# What squares of pair operators can't prove: 8 electrons in 6 orbitals of the nitronium ion with its O1–N–O3 angle at 85°

The nitronium ion (NO₂⁺, SMILES O=[N+]=O, with its heavy atoms numbered from the left), with its O1–N–O3 angle set to 85°. It lies in the yz plane. Bond lengths in Å: O1–N, N–O3 1.09. We keep 8 electrons in 6 localized RHF/cc-pVDZ orbitals, and freeze the other 14. Filled in the mean field: 1 = π(O1–N), 2 = π(N–O3), 3 = πx(O1–N), 4 = πx(N–O3). Empty: 5 = πx*(O1–N–O3), 6 = σ*(O1–N–O3). Only the repulsion integrals that round to at least 10 millihartree in size are kept, and the mean field of the others is included in h.

H = Σ h_pq E_pq + ½ Σ (pq|rs) (E_pq E_rs − δ_qr E_ps), where E_pq = a†_p↑ a_q↑ + a†_p↓ a_q↓. It is defined by these rounded integrals, in millihartree, with h_pq = h_qp and (pq|rs) = (qp|rs) = (rs|pq). Any others are zero.
h11 = −4595, h22 = −4595, h33 = −4533, h44 = −4533, h55 = −4102, h66 = −3949, h12 = −301, h16 = −147, h26 = −147, h34 = −194, h35 = −6, h45 = −6
(11|11) = 649, (11|22) = 445, (11|33) = 609, (11|44) = 410, (11|55) = 512, (11|66) = 562, (22|22) = 649, (22|33) = 410, (22|44) = 609, (22|55) = 512, (22|66) = 562, (33|33) = 694, (33|44) = 400, (33|55) = 527, (33|66) = 529, (44|44) = 694, (44|55) = 527, (44|66) = 529, (55|55) = 586, (55|66) = 582, (66|66) = 682
(12|12) = 40, (13|13) = 30, (15|15) = 23, (16|16) = 96, (24|24) = 30, (25|25) = 23, (26|26) = 96, (34|34) = 27, (35|35) = 126, (36|36) = 16, (45|45) = 126, (46|46) = 16, (56|56) = 28
(11|12) = 10, (11|16) = 73, (11|26) = −31, (11|35) = 61, (11|45) = −58, (22|12) = 10, (22|16) = −31, (22|26) = 73, (22|35) = −58, (22|45) = 61, (33|16) = 80, (33|26) = −24, (33|35) = 103, (33|45) = −72, (44|16) = −24, (44|26) = 80, (44|35) = −72, (44|45) = 103, (55|12) = 34, (55|16) = −22, (55|26) = −22, (55|34) = 32, (55|35) = −51, (55|45) = −51, (66|12) = 52, (66|16) = −32, (66|26) = −32, (66|34) = 38, (66|35) = −52, (66|45) = −52
(12|16) = −35, (12|26) = −35, (12|34) = 24, (12|35) = −36, (12|45) = −36, (13|36) = 11, (13|56) = 11, (15|25) = 12, (16|26) = 33, (16|34) = −26, (16|35) = 81, (16|45) = 15, (24|46) = 11, (24|56) = 11, (26|34) = −26, (26|35) = 15, (26|45) = 81, (34|35) = −41, (34|45) = −41, (35|45) = 11

Proved bounds are rounded outwards, and gaps and percentages come from the printed numbers. Means, estimates and other approximate numbers below are rounded one at a time, so a list of them can miss its exact total in the last digit, and one that shows as zero may just be small.

A lower bound L on the lowest energy E of 8 electrons is proved by writing H − L as a sum of squares |A|² = A†A, plus terms that vanish for 8 electrons. Suppose that each A is a linear combination of annihilators and products of two annihilators, or is the adjoint of one. These are the D and Q conditions on the two-electron density matrix. How high can L be? It can't exceed the mean of H under any linear rule for taking means that gives 1 the mean 1, those vanishing terms the mean 0, and each such square a nonnegative mean, even if no state has those means. The aim is to build such a rule by hand, with as low an energy as possible, and then to find a square of another type that rules it out.

## How pairs couple

The mean-field determinant Φ = |222200⟩ has the energy −2·4595 − 2·4595 − 2·4533 − 2·4533 + 649 + 649 + 694 + 694 + 4·445 + 4·609 + 4·410 + 4·410 + 4·609 + 4·400 − 2·40 − 2·30 − 2·30 − 2·27 = −22548. Let P_pp = a_p↓ a_p↑ and P_pq = a_q↓ a_p↑ + a_p↓ a_q↑ remove singlet pairs, and let R_pq = (√2 a_q↑ a_p↑, a_q↓ a_p↑ + a_q↑ a_p↓, √2 a_q↓ a_p↓) remove a triplet pair. Write P12 for P_pq with p = 1 and q = 2, and so on. Each of these operators with p ≠ q is √2 times a normalized one.

H moves a normalized pair from the filled orbitals i, j to the empty orbitals a, b with the amplitude (ia|jb) + (ib|ja) for a singlet and (ia|jb) − (ib|ja) for a triplet, except that each doubly occupied orbital brings a factor 1/√2. Where that factor occurs once, we use 0.7, which keeps the numbers rational and just shrinks that excitation by 1%.

| singlet from | to 55 | to 56 | to 66 |
| --- | --- | --- | --- |
| 11 | 23 | 0 | 96 |
| 12 | 16.8 | 0 | 46.2 |
| 13 | 0 | 81 | 0 |
| 14 | 0 | 15 | 0 |
| 22 | 23 | 0 | 96 |
| 23 | 0 | 15 | 0 |
| 24 | 0 | 81 | 0 |
| 33 | 126 | 0 | 16 |
| 34 | 15.4 | 0 | 0 |
| 44 | 126 | 0 | 16 |

| triplet from | to 56 |
| --- | --- |
| 12 | 0 |
| 13 | −81 |
| 14 | −15 |
| 23 | −15 |
| 24 | −81 |
| 34 | 0 |

## A density matrix that no state has

In a real state, each excitation with the amplitude t has to be paid for with a probability t² of being excited. But pair operators can't tell whether several excitations share the same probability. Choose some filled orbitals and as many empty ones, and let Ω be Φ with all the electrons of the first moved into the second. Match the pairs in the first set one-to-one with those in the second, singlets with singlets and triplets with triplets, and let χ be the sum of those pair excitations of Φ, each with the sign that lowers the energy. Then take means with
ρ = (|Φ⟩⟨Φ| + t |χ⟩⟨Φ| + t |Φ⟩⟨χ| + t² |Ω⟩⟨Ω|)/(1 + t²).
With two or more orbitals in each set, this isn't a positive operator. But if A removes two electrons, with the vectors of coefficients x on the chosen filled pairs and y on the chosen empty ones, then |AΦ| ≥ |x|, |AΩ| ≥ |y| and |⟨Aχ|AΦ⟩| ≤ |x||y|. So the mean of |A|² is at least (|x| − t|y|)²/(1 + t²) ≥ 0. The same holds if A adds two, with x and y exchanged, and operators that add or remove one electron don't see χ at all. With v = −⟨χ|H|Φ⟩, which is the sum of the sizes of the matched amplitudes with each triplet counted three times, and Δ for the energy of Ω above Φ, the mean of H lies (2tv − t²Δ)/(1 + t²) below that in Φ. The best t makes this √(Δ²/4 + v²) − Δ/2. Of the choices that empty just one orbital, the table has only the main ones.

| emptied | filled | v for the best matching | Δ | lowering |
| --- | --- | --- | --- | --- |
| 1 | 6 | 96 | 1833 | 5.0 |
| 2 | 6 | 96 | 1833 | 5.0 |
| 3 | 5 | 126 | 1052 | 14.9 |
| 4 | 5 | 126 | 1052 | 14.9 |
| 12 | 56 | 96 + 23 = 119 | 2668 | 5.3 |
| 13 | 56 | 96 + 81 + 126 + 3·81 = 546 | 3447 | 84.4 |
| 14 | 56 | 96 + 15 + 126 + 3·15 = 282 | 2711 | 29.0 |
| 23 | 56 | 96 + 15 + 126 + 3·15 = 282 | 2711 | 29.0 |
| 24 | 56 | 96 + 81 + 126 + 3·81 = 546 | 3447 | 84.4 |
| 34 | 56 | 126 + 16 = 142 | 2720 | 7.4 |

The best choice has Ω = |020222⟩ and
χ = (−P66†P11 − 0.5 P56†P13 − P55†P33 + 0.5 R56†·R13) Φ.
The best t is the unrounded lowering divided by v, so take t = 0.15. The mean of H is then −22548 − 86.2425/1.0225 ≤ −22632.3, and no proof from these squares can give a higher L.

For comparison, diagonalizing gives E ≈ −22619.0, and solving the semidefinite program shows that the best such proof gives L ≈ −22733.5 (both computed, not proved). So the true correlation energy is about 71.0, these squares allow 185.5, and ρ accounts for 12% of the difference.

## Looking for a square that it makes negative

The flaw in ρ is that one rare event, Ω, supports many excitations at once. An operator that undoes one electron's excitation can see that, because it meets every pair excitation that this electron is part of. So try squares of A + Σ c B, where A is E_ia, or the spin vector S_ia = ½ a_i† σ a_a with σ the Pauli matrices, and each B is an excitation E_bj or S_bj. Here i and j are among the orbitals that Ω empties, and a and b among those that it fills. Leaving out the factor 1/(1 + t²), the mean of |E_ia|² is 2t², from Ω, that of |E_bj|² is 2, from Φ, and that of E_ia†E_bj is t m, where m = ⟨χ|E_ai E_bj|Φ⟩. Different B have no cross terms. The best coefficients are therefore c = −t m/2, and leave (2 − Σ m²/2) t². For spin vectors, with m = ⟨χ|S_ai·S_bj|Φ⟩, each 2 becomes 1.5.

| A | m | lowest mean, divided by t² |
| --- | --- | --- |
| E16 | −2 with E61, −4 with E53 | −8.00 |
| E35 | −4 with E61, −2 with E53 | −8.00 |

The lowest mean is exactly zero for the other choices of A, which are E15, E36, S15, S16, S35 and S36.

So ρ fails the G condition. Take the square |E16 + 0.15 E61 + 0.3 E53|². Its values in Φ, between Φ and χ, and in Ω are 0.225, −1.5 and 2, so its mean is
(0.225 − 3 t + 2 t²)/(1 + t²) ≈ −0.18.
A square can't have a negative mean in any state, so no state, pure or mixed, has the one- and two-electron density matrices of ρ.

## What such squares add to the proof

A square can raise L only if it is negative under every rule that reaches L, and it stays useful in a tight proof only if it is nearly zero in the true ground state. These can pull apart, so beside each of the most negative ones, up to five in all, try the same operators with the coefficients that make it smallest in the ground state. The last column is the rise in the best L when that one square is allowed too (computed, not proved).

| operator to square | mean with ρ | mean in the ground state | rise in L |
| --- | --- | --- | --- |
| E16 + 0.15 E61 + 0.3 E53 | −0.176 | 0.109 | 13.1 |
| E16 + 0.04 E61 + 0.1 E53 | −0.074 | 0.004 | 6.6 |
| E35 + 0.3 E61 + 0.15 E53 | −0.176 | 0.098 | 17.2 |
| E35 + 0.09 E61 + 0.12 E53 | −0.088 | 0.011 | 9.3 |

## Result

It is proved that squares of pair operators alone can't give a bound above −22632.3 for this Hamiltonian, which is about 13 millihartree below the computed E. With all the squares in the last table they would give about −22712.3, and with every square of a one-electron operator (the full G condition) about −22622.2.

# The same method for 8 electrons in 6 orbitals of the nitronium ion with its O1–N–O3 angle at 105°

The nitronium ion (NO₂⁺, SMILES O=[N+]=O, with its heavy atoms numbered from the left), with its O1–N–O3 angle set to 105°. It lies in the yz plane. Bond lengths in Å: O1–N, N–O3 1.09. We keep 8 electrons in 6 localized RHF/cc-pVDZ orbitals, and freeze the other 14. Filled in the mean field: 1 = π(O1–N), 2 = π(N–O3), 3 = πx(O1–N), 4 = πx(N–O3). Empty: 5 = πx*(O1–N–O3), 6 = σ*(O1–N–O3). Only the repulsion integrals that round to at least 10 millihartree in size are kept, and the mean field of the others is included in h.

H = Σ h_pq E_pq + ½ Σ (pq|rs) (E_pq E_rs − δ_qr E_ps), where E_pq = a†_p↑ a_q↑ + a†_p↓ a_q↓. It is defined by these rounded integrals, in millihartree, with h_pq = h_qp and (pq|rs) = (qp|rs) = (rs|pq). Any others are zero.
h11 = −4487, h22 = −4487, h33 = −4421, h44 = −4421, h55 = −4034, h66 = −3898, h12 = −198, h16 = −45, h26 = −45, h34 = −166, h35 = 57, h45 = 57
(11|11) = 651, (11|22) = 415, (11|33) = 606, (11|44) = 383, (11|55) = 508, (11|66) = 556, (22|22) = 651, (22|33) = 383, (22|44) = 606, (22|55) = 508, (22|66) = 556, (33|33) = 686, (33|44) = 375, (33|55) = 525, (33|66) = 525, (44|44) = 686, (44|55) = 525, (44|66) = 525, (55|55) = 583, (55|66) = 571, (66|66) = 664
(12|12) = 36, (13|13) = 30, (15|15) = 21, (16|16) = 105, (24|24) = 30, (25|25) = 21, (26|26) = 105, (34|34) = 27, (35|35) = 133, (36|36) = 17, (45|45) = 133, (46|46) = 17, (56|56) = 28
(11|16) = 74, (11|26) = −59, (11|35) = 61, (11|45) = −74, (22|16) = −59, (22|26) = 74, (22|35) = −74, (22|45) = 61, (33|16) = 80, (33|26) = −49, (33|35) = 103, (33|45) = −87, (44|16) = −49, (44|26) = 80, (44|35) = −87, (44|45) = 103, (55|12) = 28, (55|16) = −27, (55|26) = −27, (55|34) = 30, (55|35) = −49, (55|45) = −49, (66|12) = 38, (66|16) = −32, (66|26) = −32, (66|34) = 33, (66|35) = −47, (66|45) = −47
(12|16) = −39, (12|26) = −39, (12|34) = 23, (12|35) = −37, (12|45) = −37, (13|36) = 11, (13|56) = 12, (16|26) = 16, (16|34) = −27, (16|35) = 90, (24|46) = 11, (24|56) = 12, (26|34) = −27, (26|45) = 90, (34|35) = −42, (34|45) = −42

A lower bound L on the lowest energy E of 8 electrons is proved by writing H − L as a sum of squares |A|² = A†A, plus terms that vanish for 8 electrons. Suppose that each A is a linear combination of annihilators and products of two annihilators, or is the adjoint of one.

## How pairs couple

The mean-field determinant Φ = |222200⟩ has the energy −2·4487 − 2·4487 − 2·4421 − 2·4421 + 651 + 651 + 686 + 686 + 4·415 + 4·606 + 4·383 + 4·383 + 4·606 + 4·375 − 2·36 − 2·30 − 2·30 − 2·27 = −22132.

| singlet from | to 55 | to 56 | to 66 |
| --- | --- | --- | --- |
| 11 | 21 | 0 | 105 |
| 12 | 0 | 0 | 22.4 |
| 13 | 0 | 90 | 0 |
| 14 | 0 | 0 | 0 |
| 22 | 21 | 0 | 105 |
| 23 | 0 | 0 | 0 |
| 24 | 0 | 90 | 0 |
| 33 | 133 | 0 | 17 |
| 34 | 0 | 0 | 0 |
| 44 | 133 | 0 | 17 |

| triplet from | to 56 |
| --- | --- |
| 12 | 0 |
| 13 | −90 |
| 14 | 0 |
| 23 | 0 |
| 24 | −90 |
| 34 | 0 |

## A density matrix that no state has

Of the choices that empty just one orbital, the table has only the main ones.

| emptied | filled | v for the best matching | Δ | lowering |
| --- | --- | --- | --- | --- |
| 1 | 6 | 105 | 1853 | 5.9 |
| 2 | 6 | 105 | 1853 | 5.9 |
| 3 | 5 | 133 | 1143 | 15.3 |
| 4 | 5 | 133 | 1143 | 15.3 |
| 12 | 56 | 105 + 21 = 126 | 2677 | 5.9 |
| 13 | 56 | 105 + 90 + 133 + 3·90 = 598 | 3532 | 98.5 |
| 14 | 56 | 105 + 133 = 238 | 2700 | 20.8 |
| 23 | 56 | 105 + 133 = 238 | 2700 | 20.8 |
| 24 | 56 | 105 + 90 + 133 + 3·90 = 598 | 3532 | 98.5 |
| 34 | 56 | 133 + 17 = 150 | 2693 | 8.3 |

The best choice has Ω = |020222⟩ and
χ = (−P66†P11 − 0.5 P56†P13 − P55†P33 + 0.5 R56†·R13) Φ.
The best t is the unrounded lowering divided by v, so take t = 0.16. The mean of H is then −22132 − 100.9408/1.0256 ≤ −22230.4, and no proof from these squares can give a higher L.

For comparison, diagonalizing gives E ≈ −22210.8, and solving the semidefinite program shows that the best such proof gives L ≈ −22344.8 (both computed, not proved). So the true correlation energy is about 78.8, these squares allow 212.8, and ρ accounts for 15% of the difference.

## Looking for a square that it makes negative

| A | m | lowest mean, divided by t² |
| --- | --- | --- |
| E16 | −2 with E61, −4 with E53 | −8.00 |
| E35 | −4 with E61, −2 with E53 | −8.00 |

The lowest mean is exactly zero for the other choices of A, which are E15, E36, S15, S16, S35 and S36.

So ρ fails the G condition. Take the square |E16 + 0.16 E61 + 0.32 E53|². Its values in Φ, between Φ and χ, and in Ω are 0.256, −1.6 and 2, so its mean is
(0.256 − 3.2 t + 2 t²)/(1 + t²) ≈ −0.20.
A square can't have a negative mean in any state, so no state, pure or mixed, has the one- and two-electron density matrices of ρ.

## What such squares add to the proof

The last column is the rise in the best L when that one square is allowed too (computed, not proved).

| operator to square | mean with ρ | mean in the ground state | rise in L |
| --- | --- | --- | --- |
| E16 + 0.16 E61 + 0.32 E53 | −0.200 | 0.125 | 20.4 |
| E16 + 0.04 E61 + 0.1 E53 | −0.077 | 0.005 | 10.5 |
| E35 + 0.32 E61 + 0.16 E53 | −0.200 | 0.114 | 19.6 |
| E35 + 0.1 E61 + 0.11 E53 | −0.100 | 0.011 | 11.9 |

## Result

It is proved that squares of pair operators alone can't give a bound above −22230.4 for this Hamiltonian, which is about 20 millihartree below the computed E. With all the squares in the last table they would give about −22315.7, and with every square of a one-electron operator (the full G condition) about −22213.8.

# The same method for 8 electrons in 6 orbitals of the nitronium ion with its O1–N–O3 angle at 165°

The nitronium ion (NO₂⁺, SMILES O=[N+]=O, with its heavy atoms numbered from the left), with its O1–N–O3 angle set to 165°. It lies in the yz plane. Bond lengths in Å: O1–N, N–O3 1.09. We keep 8 electrons in 6 localized RHF/cc-pVDZ orbitals, and freeze the other 14. Filled in the mean field: 1 = π(O1–N), 2 = π(N–O3), 3 = πx(O1–N), 4 = πx(N–O3). Empty: 5 = πx*(O1–N–O3), 6 = π*(O1–N–O3). Only the repulsion integrals that round to at least 10 millihartree in size are kept, and the mean field of the others is included in h.

H = Σ h_pq E_pq + ½ Σ (pq|rs) (E_pq E_rs − δ_qr E_ps), where E_pq = a†_p↑ a_q↑ + a†_p↓ a_q↓. It is defined by these rounded integrals, in millihartree, with h_pq = h_qp and (pq|rs) = (qp|rs) = (rs|pq). Any others are zero.
h11 = −4298, h22 = −4298, h33 = −4294, h44 = −4294, h55 = −3957, h66 = −3951, h12 = −146, h16 = 87, h26 = 87, h34 = −146, h35 = 93, h45 = 93
(11|11) = 676, (11|22) = 345, (11|33) = 620, (11|44) = 335, (11|55) = 494, (11|66) = 526, (22|22) = 676, (22|33) = 335, (22|44) = 620, (22|55) = 494, (22|66) = 526, (33|33) = 678, (33|44) = 343, (33|55) = 525, (33|66) = 495, (44|44) = 678, (44|55) = 525, (44|66) = 495, (55|55) = 581, (55|66) = 541, (66|66) = 584
(12|12) = 26, (13|13) = 29, (15|15) = 13, (16|16) = 140, (24|24) = 29, (25|25) = 13, (26|26) = 140, (34|34) = 25, (35|35) = 140, (36|36) = 13, (45|45) = 140, (46|46) = 13, (56|56) = 21
(11|16) = 100, (11|26) = −105, (11|35) = 84, (11|45) = −95, (22|16) = −105, (22|26) = 100, (22|35) = −95, (22|45) = 84, (33|16) = 85, (33|26) = −94, (33|35) = 101, (33|45) = −106, (44|16) = −94, (44|26) = 85, (44|35) = −106, (44|45) = 101, (55|12) = 24, (55|16) = −38, (55|26) = −38, (55|34) = 28, (55|35) = −46, (55|45) = −46, (66|12) = 28, (66|16) = −45, (66|26) = −45, (66|34) = 24, (66|35) = −39, (66|45) = −39
(12|16) = −41, (12|26) = −41, (12|34) = 20, (12|35) = −33, (12|45) = −33, (13|56) = 16, (15|36) = 12, (16|34) = −32, (16|35) = 115, (24|56) = 16, (25|46) = 12, (26|34) = −32, (26|45) = 115, (34|35) = −41, (34|45) = −41

A lower bound L on the lowest energy E of 8 electrons is proved by writing H − L as a sum of squares |A|² = A†A, plus terms that vanish for 8 electrons. Suppose that each A is a linear combination of annihilators and products of two annihilators, or is the adjoint of one.

## How pairs couple

The mean-field determinant Φ = |222200⟩ has the energy −2·4298 − 2·4298 − 2·4294 − 2·4294 + 676 + 676 + 678 + 678 + 4·345 + 4·620 + 4·335 + 4·335 + 4·620 + 4·343 − 2·26 − 2·29 − 2·29 − 2·25 = −21486.

| singlet from | to 55 | to 56 | to 66 |
| --- | --- | --- | --- |
| 11 | 13 | 0 | 140 |
| 12 | 0 | 0 | 0 |
| 13 | 0 | 127 | 0 |
| 14 | 0 | 0 | 0 |
| 22 | 13 | 0 | 140 |
| 23 | 0 | 0 | 0 |
| 24 | 0 | 127 | 0 |
| 33 | 140 | 0 | 13 |
| 34 | 0 | 0 | 0 |
| 44 | 140 | 0 | 13 |

| triplet from | to 56 |
| --- | --- |
| 12 | 0 |
| 13 | −103 |
| 14 | 0 |
| 23 | 0 |
| 24 | −103 |
| 34 | 0 |

## A density matrix that no state has

Of the choices that empty just one orbital, the table has only the main ones.

| emptied | filled | v for the best matching | Δ | lowering |
| --- | --- | --- | --- | --- |
| 1 | 6 | 140 | 1244 | 15.6 |
| 2 | 6 | 140 | 1244 | 15.6 |
| 3 | 5 | 140 | 1213 | 15.9 |
| 4 | 5 | 140 | 1213 | 15.9 |
| 12 | 56 | 140 + 13 = 153 | 2007 | 11.6 |
| 13 | 56 | 140 + 127 + 140 + 3·103 = 716 | 3097 | 157.5 |
| 14 | 56 | 140 + 140 = 280 | 2015 | 38.2 |
| 23 | 56 | 140 + 140 = 280 | 2015 | 38.2 |
| 24 | 56 | 140 + 127 + 140 + 3·103 = 716 | 3097 | 157.5 |
| 34 | 56 | 140 + 13 = 153 | 1993 | 11.7 |

The best choice has Ω = |020222⟩ and
χ = (−P66†P11 − 0.5 P56†P13 − P55†P33 + 0.5 R56†·R13) Φ.
The best t is the unrounded lowering divided by v, so take t = 0.22. The mean of H is then −21486 − 165.1452/1.0484 ≤ −21643.5, and no proof from these squares can give a higher L.

For comparison, diagonalizing gives E ≈ −21606.5, and solving the semidefinite program shows that the best such proof gives L ≈ −21815.1 (both computed, not proved). So the true correlation energy is about 120.5, these squares allow 329.1, and ρ accounts for 18% of the difference.

## Looking for a square that it makes negative

| A | m | lowest mean, divided by t² |
| --- | --- | --- |
| E16 | −2 with E61, −4 with E53 | −8.00 |
| E35 | −4 with E61, −2 with E53 | −8.00 |

The lowest mean is exactly zero for the other choices of A, which are E15, E36, S15, S16, S35 and S36.

So ρ fails the G condition. Take the square |E16 + 0.22 E61 + 0.44 E53|². Its values in Φ, between Φ and χ, and in Ω are 0.484, −2.2 and 2, so its mean is
(0.484 − 4.4 t + 2 t²)/(1 + t²) ≈ −0.37.
A square can't have a negative mean in any state, so no state, pure or mixed, has the one- and two-electron density matrices of ρ.

## What such squares add to the proof

The last column is the rise in the best L when that one square is allowed too (computed, not proved).

| operator to square | mean with ρ | mean in the ground state | rise in L |
| --- | --- | --- | --- |
| E16 + 0.22 E61 + 0.44 E53 | −0.369 | 0.234 | 19.2 |
| E16 + 0.09 E61 + 0.13 E53 | −0.154 | 0.016 | 11.3 |
| E35 + 0.44 E61 + 0.22 E53 | −0.369 | 0.234 | 18.3 |
| E35 + 0.13 E61 + 0.09 E53 | −0.154 | 0.017 | 10.7 |

## Result

It is proved that squares of pair operators alone can't give a bound above −21643.5 for this Hamiltonian, which is about 37 millihartree below the computed E. With all the squares in the last table they would give about −21785.8, and with every square of a one-electron operator (the full G condition) about −21612.5.

# The same method for three C–H σ bonds of Zn(CH₃)₂(CO)₂

Zn(CH₃)₂(CO)₂, tetrahedral at the metal. Bond lengths in Å: C2–H3, C2–H4, C2–H5 1.10. We keep 6 electrons in 6 localized RHF/6-31G orbitals, and freeze the other 70. Filled in the mean field: 1 = σ(C2–H4), 2 = σ(C2–H5), 3 = σ(C2–H3). Empty: 4 = σ*(C2–H4), 5 = σ*(C2–H5), 6 = σ*(C2–H3). Only the repulsion integrals that round to at least 20 millihartree in size are kept, and the mean field of the others is included in h.

H = Σ h_pq E_pq + ½ Σ (pq|rs) (E_pq E_rs − δ_qr E_ps), where E_pq = a†_p↑ a_q↑ + a†_p↓ a_q↓. It is defined by these rounded integrals, in units of 5 millihartree, with h_pq = h_qp and (pq|rs) = (qp|rs) = (rs|pq). Any others are zero.
h11 = −566, h22 = −566, h33 = −565, h44 = −405, h55 = −405, h66 = −402, h12 = −30, h13 = −30, h14 = −74, h15 = −12, h16 = −11, h23 = −30, h24 = −12, h25 = −74, h26 = −11, h34 = −12, h35 = −12, h36 = −73, h45 = 8, h46 = 8, h56 = 8
(11|11) = 133, (11|22) = 79, (11|33) = 79, (11|44) = 125, (11|55) = 82, (11|66) = 82, (22|22) = 133, (22|33) = 79, (22|44) = 82, (22|55) = 125, (22|66) = 82, (33|33) = 133, (33|44) = 83, (33|55) = 83, (33|66) = 125, (44|44) = 127, (44|55) = 86, (44|66) = 85, (55|55) = 127, (55|66) = 85, (66|66) = 128
(12|12) = 4, (13|13) = 4, (14|14) = 31, (15|15) = 4, (16|16) = 4, (23|23) = 4, (24|24) = 4, (25|25) = 31, (26|26) = 4, (34|34) = 4, (35|35) = 4, (36|36) = 31, (45|45) = 4, (46|46) = 4, (56|56) = 4
(11|12) = 4, (11|13) = 4, (11|24) = 6, (11|25) = 18, (11|34) = 6, (11|36) = 18, (11|56) = −5, (22|12) = 4, (22|14) = 18, (22|15) = 6, (22|23) = 4, (22|35) = 6, (22|36) = 18, (22|46) = −5, (33|13) = 4, (33|14) = 19, (33|16) = 6, (33|23) = 4, (33|25) = 19, (33|26) = 6, (33|45) = −5, (44|24) = 4, (44|25) = 20, (44|34) = 4, (44|36) = 20, (55|14) = 20, (55|15) = 4, (55|35) = 4, (55|36) = 20, (66|14) = 20, (66|16) = 4, (66|25) = 20, (66|26) = 4
(14|25) = 8, (14|36) = 8, (15|45) = 4, (16|46) = 4, (24|45) = 4, (25|36) = 8, (26|56) = 4, (34|46) = 4, (35|56) = 4

A lower bound L on the lowest energy E of 6 electrons is proved by writing H − L as a sum of squares |A|² = A†A, plus terms that vanish for 6 electrons. Suppose that each A is a linear combination of annihilators and products of two annihilators, or is the adjoint of one.

## How pairs couple

The mean-field determinant Φ = |222000⟩ has the energy −2·566 − 2·566 − 2·565 + 133 + 133 + 133 + 4·79 + 4·79 + 4·79 − 2·4 − 2·4 − 2·4 = −2071.

| singlet from | to 44 | to 45 | to 46 | to 55 | to 56 | to 66 |
| --- | --- | --- | --- | --- | --- | --- |
| 11 | 31 | 0 | 0 | 4 | 0 | 4 |
| 12 | 0 | 8 | 0 | 0 | 0 | 0 |
| 13 | 0 | 0 | 8 | 0 | 0 | 0 |
| 22 | 4 | 0 | 0 | 31 | 0 | 4 |
| 23 | 0 | 0 | 0 | 0 | 8 | 0 |
| 33 | 4 | 0 | 0 | 4 | 0 | 31 |

| triplet from | to 45 | to 46 | to 56 |
| --- | --- | --- | --- |
| 12 | 8 | 0 | 0 |
| 13 | 0 | 8 | 0 |
| 23 | 0 | 0 | 8 |

## A density matrix that no state has

Of the choices that empty just one orbital, the table has only the main ones.

| emptied | filled | v for the best matching | Δ | lowering |
| --- | --- | --- | --- | --- |
| 1 | 4 | 31 | 344 | 2.77 |
| 2 | 5 | 31 | 344 | 2.77 |
| 3 | 6 | 31 | 345 | 2.76 |
| 12 | 45 | 31 + 8 + 31 + 3·8 = 94 | 692 | 12.54 |
| 12 | 46 | 31 + 4 = 35 | 809 | 1.51 |
| 12 | 56 | 4 + 31 = 35 | 809 | 1.51 |
| 13 | 45 | 31 + 4 = 35 | 800 | 1.53 |
| 13 | 46 | 31 + 8 + 31 + 3·8 = 94 | 685 | 12.67 |
| 13 | 56 | 4 + 31 = 35 | 803 | 1.52 |
| 23 | 45 | 31 + 4 = 35 | 800 | 1.53 |
| 23 | 46 | 4 + 31 = 35 | 803 | 1.52 |
| 23 | 56 | 31 + 8 + 31 + 3·8 = 94 | 685 | 12.67 |
| 123 | 456 | 31 + 8 + 8 + 31 + 8 + 31 + 3·8 + 3·8 + 3·8 = 189 | 1029 | 33.62 |

The best choice has Ω = |000222⟩ and
χ = (−P44†P11 − 0.5 P45†P12 − 0.5 P46†P13 − P55†P22 − 0.5 P56†P23 − P66†P33 − 0.5 R45†·R12 − 0.5 R46†·R13 − 0.5 R56†·R23) Φ.
The best t is the unrounded lowering divided by v, so take t = 0.18. The mean of H is then −2071 − 34.7004/1.0324 ≤ −2104.61, and no proof from these squares can give a higher L.

For comparison, diagonalizing gives E ≈ −2080.89, and solving the semidefinite program shows that the best such proof gives L ≈ −2106.05 (both computed, not proved). So the true correlation energy is about 9.89, these squares allow 35.05, and ρ accounts for 94% of the difference.

## Looking for a square that it makes negative

| A | m | lowest mean, divided by t² |
| --- | --- | --- |
| E14 | −2 with E41, −4 with E52, −4 with E63 | −16.00 |
| E25 | −4 with E41, −2 with E52, −4 with E63 | −16.00 |
| E36 | −4 with E41, −4 with E52, −2 with E63 | −16.00 |

The lowest mean is exactly zero for the other choices of A, which are E15, E16, E24, E26, E34, E35, S14, S15, S16, S24, S25, S26, S34, S35 and S36.

So ρ fails the G condition. Take the square |E14 + 0.18 E41 + 0.36 E52 + 0.36 E63|². Its values in Φ, between Φ and χ, and in Ω are 0.5832, −3.24 and 2, so its mean is
(0.5832 − 6.48 t + 2 t²)/(1 + t²) ≈ −0.50.
A square can't have a negative mean in any state, so no state, pure or mixed, has the one- and two-electron density matrices of ρ.

## What such squares add to the proof

The last column is the rise in the best L when that one square is allowed too (computed, not proved).

| operator to square | mean with ρ | mean in the ground state | rise in L |
| --- | --- | --- | --- |
| E14 + 0.18 E41 + 0.36 E52 + 0.36 E63 | −0.502 | 0.452 | 2.90 |
| E14 + 0.09 E41 + 0.03 E52 + 0.03 E63 | −0.065 | 0.000 | 5.23 |
| E25 + 0.36 E41 + 0.18 E52 + 0.36 E63 | −0.502 | 0.452 | 2.90 |
| E25 + 0.03 E41 + 0.09 E52 + 0.03 E63 | −0.065 | 0.000 | 5.23 |
| E36 + 0.36 E41 + 0.36 E52 + 0.18 E63 | −0.502 | 0.452 | 2.95 |
| E36 + 0.03 E41 + 0.03 E52 + 0.09 E63 | −0.065 | 0.000 | 5.22 |

## Result

It is proved that squares of pair operators alone can't give a bound above −2104.61 for this Hamiltonian, which is about 119 millihartree below the computed E. With all the squares in the last table they would give about −2090.78, and with every square of a one-electron operator (the full G condition) about −2081.46.